How much charge puts AlN¹⁹⁺'s 3dδ level at −12.5?

An electron in ℝ³ has H = −½Δ − λ(13/r_A + 7/r_B) in atomic units, with A and B fixed 0.4 apart. 3dδ is the lowest level with axial angular momentum 2. We enclose the coupling λ at which its energy is −12.5.

Bounds are rounded outwards (lower ones down, upper ones up), and the denominator ⟨P·WP⟩ is rounded down. Gaps come from the printed bounds.

Put ξ = (r_A+r_B)/0.4, η = (r_B−r_A)/0.4 and ψ = (x+iy)²e^(−ξ)P(ξ,η), with AB along z. Times 2r_Ar_B, the equation becomes LP = λWP, with W = 8ξ + 2.4η ≥ 5.6 and
LP = −(ξ²−1)(P_ξξ − 2P_ξ) − 6ξ(P_ξ − P) − (1−η²)(P_ηη − P) + 6ηP_η.
L is symmetric for the weight [(ξ²−1)(1−η²)]²e^(−2ξ), under which ξ and η are independent, with ⟨ξ⟩ = 77/26, ⟨ξ²⟩ = 257/26, ⟨ξ³⟩ = 1927/52, ⟨ξ⁴⟩ = 2017/13, ⟨η²⟩ = 1/7, ⟨η⁴⟩ = 1/21, ⟨η⁶⟩ = 5/231 and ⟨η⁸⟩ = 5/429.

λ is the lowest eigenvalue of this problem, and Temple's bound needs a floor ρ under the second. The values of 1/λ are the eigenvalues of the attraction relative to −½Δ + 12.5. For one charge Z they are (1/5)Z times 1/3 (once), 1/4, 1/5, …, from hydrogen's levels at m = 2. By Weyl's inequality, the sum's second is at most A's second plus B's first. So 1/λ₂ ≤ (13/5)(1/4) + (7/5)(1/3), and ρ = 60/67 will do. Adding the two top ones already gives λ ≥ 3/4.

L acts as
L(1) = 1 + 6ξ − η²,
L(η) = 7η + 6ξη − η³,
L(ξ) = −2 − 5ξ + 8ξ² − ξη²,
L(η²) = −2 + 15η² + 6ξη² − η⁴,
so P = 29 + ξ + 10η + 3η² has LP = 21 + 169ξ + 70η + 8ξ² + 60ξη + 16η² + 17ξη² − 10η³ − 3η⁴ and WP = 232ξ + 69.6η + 8ξ² + 82.4ξη + 24η² + 24ξη² + 7.2η³.
Then ⟨P·LP⟩/⟨P·WP⟩ ≈ 20362.71/26039.49, the mean, is between 0.78199 and 0.782, so λ ≤ 0.782. The residual f = LP − 0.78WP is
21 − 11.96ξ + 15.712η + 1.76ξ² − 4.272ξη − 2.72η² − 1.72ξη² − 15.616η³ − 3η⁴.
Averaged over η, f² is about 436.668 − 512.083ξ + 223.716ξ² − 42.9641ξ³ + 3.09760ξ⁴, and its exact coefficients give ⟨f²⟩ ≤ 20.0. The variance is at most ⟨f²/W⟩/⟨P·WP⟩, and W ≥ 5.6 puts that under 20.0/(5.6×26039.49) ≤ 0.000138. Temple's bound, mean − variance/(ρ − mean), is λ ≥ 0.78199 − 0.000138/(60/67 − 0.782) ≥ 0.7807.

Goerisch's device recovers what W ≥ 5.6 wastes: for any polynomial w, ⟨f²/W⟩ ≤ 2⟨fw⟩ − ⟨Ww²⟩ + ⟨(f−Ww)²⟩/5.6. From 3.58 at w = 0, the best w of degrees (0,1) in ξ and η gives 2.86 (λ ≥ 0.78102), (1,2) gives 2.11 (λ ≥ 0.78127), (1,4) gives 1.95 (λ ≥ 0.78133), (2,6) gives 1.08 (λ ≥ 0.78162) and (4,8) gives 0.837 (λ ≥ 0.78170).

At w = 0, dropping any term but the 29 from 29 + ξ + 10η + 3η² leaves [0.748, 0.786] without 10η, [0.7776, 0.7824] without ξ and [0.7768, 0.7822] without 3η².

Lehmann's method maximizes Temple's bound over all P of given degrees in ξ and η, still with ρ = 60/67. The small w has the same degrees as P, and the large w, which the gap refers to, one more in ξ and two more in η. Each row raises whichever degree turns out to help more.
degrees | λ ≥ (small w) | λ ≥ (large w) | λ ≤ | gap/λ | time
(0,0) | 0.744 | 0.773 | 0.787 | 1.8% | 3 ms
(0,1) | 0.7741 | 0.7795 | 0.7826 | 0.40% | 4 ms
(1,1) | 0.7781 | 0.7808 | 0.7822 | 0.18% | 6 ms
(1,2) | 0.78138 | 0.78172 | 0.78197 | 0.032% | 10 ms
(2,2) | 0.781757 | 0.781874 | 0.781945 | 0.0091% | 40 ms
(3,2) | 0.781822 | 0.781904 | 0.781942 | 0.0049% | 60 ms
(3,3) | 0.781917 | 0.781928 | 0.781939 | 0.0014% | 90 ms
(4,3) | 0.7819313 | 0.7819351 | 0.7819383 | 0.00041% | 0.2 s
(5,3) | 0.7819348 | 0.7819369 | 0.7819383 | 0.00018% | 0.3 s

By scaling, charges 13 and 7 at the distance 0.4λ have the energy (−12.5)/λ². By the virial theorem, distance times energy falls as they part, so AlN¹⁹⁺ at 0.4 has 3dδ below (−12.5)/0.781939 ≤ −15.98.